The Neumann gap of a polyomino of 25 squares

· · · · A · · ·
· · · B C D · ·
· · · E F G · ·
· · H I J K L M
N O P Q R S T ·
· · U V · · · ·
· · · W X Y · ·

With ∂ψ/∂n = 0 on the boundary of these 25 unit squares, the continuum −∇² has λ₁ = 0. Bound λ₂. Refine the bounds with high-order elements.

Bounds are rounded outwards (lower ones down, upper ones up). Widths come from the printed bounds.

Let m be the mean of ψ on a square. Over adjacent pairs, Σ(m − m′)² ≤ ∫|∇ψ|², and the variance within the squares is at most ∫|∇ψ|²/π². Adding the variances between and within them gives 1/λ₂ ≤ 1/a + 1/π², where a is the gap of the squares' graph Laplacian.

Dropping CF, DG, FJ, GK, PQ, QR, RS, ST and UV leaves a tree. Join every pair of squares by its path. By Cauchy–Schwarz, 25/a is at most the largest total length of the paths through one link.

link | smaller side | sizes | each side's summed distances to it | total length
EI | ABCDEFG | 7, 18 | 12, 47 | 7×18 + 18×12 + 7×47 = 671
IJ | JKLMRST | 7, 18 | 12, 47 | 7×18 + 18×12 + 7×47 = 671
IQ | QVWXY | 5, 20 | 10, 51 | 5×20 + 20×10 + 5×51 = 555
JK | KLMST | 5, 20 | 6, 66 | 5×20 + 20×6 + 5×66 = 550
HI | HNOPU | 5, 20 | 8, 53 | 5×20 + 20×8 + 5×53 = 525
QV | VWXY | 4, 21 | 6, 71 | 4×21 + 21×6 + 4×71 = 494
BE | ABCD | 4, 21 | 5, 68 | 4×21 + 21×5 + 4×68 = 461
HP | NOPU | 4, 21 | 4, 73 | 4×21 + 21×4 + 4×73 = 460
VW | WXY | 3, 22 | 3, 92 | 3×22 + 22×3 + 3×92 = 408
BC | ACD | 3, 22 | 2, 89 | 3×22 + 22×2 + 3×89 = 377
KL | LMT | 3, 22 | 2, 87 | 3×22 + 22×2 + 3×87 = 371
WX | XY | 2, 23 | 1, 114 | 2×23 + 23×1 + 2×114 = 297
OP | NO | 2, 23 | 1, 95 | 2×23 + 23×1 + 2×95 = 259
EF | FG | 2, 23 | 1, 74 | 2×23 + 23×1 + 2×74 = 217
XY | Y | 1, 24 | 0, 137 | 24 + 137 = 161
NO | N | 1, 24 | 0, 118 | 24 + 118 = 142
AC | A | 1, 24 | 0, 112 | 24 + 112 = 136
CD | D | 1, 24 | 0, 112 | 24 + 112 = 136
LM | M | 1, 24 | 0, 110 | 24 + 110 = 134
LT | T | 1, 24 | 0, 110 | 24 + 110 = 134
FG | G | 1, 24 | 0, 97 | 24 + 97 = 121
PU | U | 1, 24 | 0, 97 | 24 + 97 = 121
KS | S | 1, 24 | 0, 91 | 24 + 91 = 115
JR | R | 1, 24 | 0, 76 | 24 + 76 = 100

So a ≥ 25/671 and λ₂ ≥ 0.0371. The full Laplacian has the diagonal (1, 2, 4, 2, 3, 4, 3, 2, 4, 4, 4, 3, 1, 1, 2, 4, 4, 3, 3, 2, 2, 3, 2, 2, 1). With 0.119 taken off it, the pivots are 0.881, 1.88, 2.21, 1.43, 2.18, 2.49, 1.36, 1.88, 2.62, 2.47, 2.10, 2.40, 0.465, 0.881, 0.746, 1.83, 2.25, 1.08, −0.662, 7.61, 1.37, 1.88, 1.35, 1.14, 0.0032. Only S's is negative, so a > 0.119 and λ₂ ≥ 0.117. From above, try a bilinear ψ with these corner values:

  ·   ·   ·   · −10 −10   ·   ·   ·
  ·   ·   ·  −8  −9  −9  −9   ·   ·
  ·   ·   ·  −6  −7  −8  −9   ·   ·
  ·   ·   2  −1  −4  −7  −8 −10 −11
  9   9   5   3  −1  −5  −8 −10 −11
  9   8   8   7   4  −4  −8  −9   ·
  ·   ·   9  11  15  21  23   ·   ·
  ·   ·   ·  15  17  21  23   ·   ·

Summed from A to Y, ∫|∇ψ|² = (6 + 30 + 16 + 4 + 124 + 52 + 12 + 112 + 148 + 112 + 34 + 24 + 6 + 4 + 46 + 88 + 196 + 286 + 76 + 16 + 48 + 388 + 112 + 160 + 24)/6 = 354, ∫ψ² = (3252 + 2040 + 2458 + 2758 + 790 + 1546 + 2310 + 238 + 94 + 706 + 1780 + 2928 + 3972 + 2758 + 2044 + 1234 + 478 + 220 + 1444 + 2764 + 2778 + 3262 + 7624 + 12400 + 17436)/36 = 13219/6 and ∫ψ = −1/2. Without its mean, ψ gives λ₂ ≤ 0.161. On triangles of diameter h, Crouzeix–Raviart elements with Liu's correction, and conforming linear ones, give these lower and upper bounds:

h | edges | lower | upper | width/upper | time
1 | 167 | 0.129 | 0.162 | 20% | 10 ms
1/2 | 634 | 0.138 | 0.152 | 9.2% | 30 ms
1/4 | 2468 | 0.1423 | 0.1474 | 3.5% | 50 ms
1/8 | 9736 | 0.1438 | 0.1458 | 1.4% | 0.3 s (also bounding λ₃ to λ₆)

The finest mesh also proves λ₃ ≥ ρ = 0.277. For a normalized trial state u of energy Λ < ρ and a field σ with div σ = −Λu and σ·n = 0 on the walls, let η² = ∫|σ − ∇u|². Lehmann–Goerisch gives 1/λ₂ ≤ 1/Λ + ρη²/(Λ²(ρ − Λ)).

degree | triangles | η² | lower | upper Λ | width/upper | time
2 | 100 | 0.0039 | 0.1396 | 0.1476 | 5.4% | 20 ms
3 | 340, graded | 5.0×10⁻⁵ | 0.14472 | 0.144831 | 0.077% | 30 ms
4 | 580, graded | 1.4×10⁻⁶ | 0.1447931 | 0.1447961 | 0.0021% | 0.1 s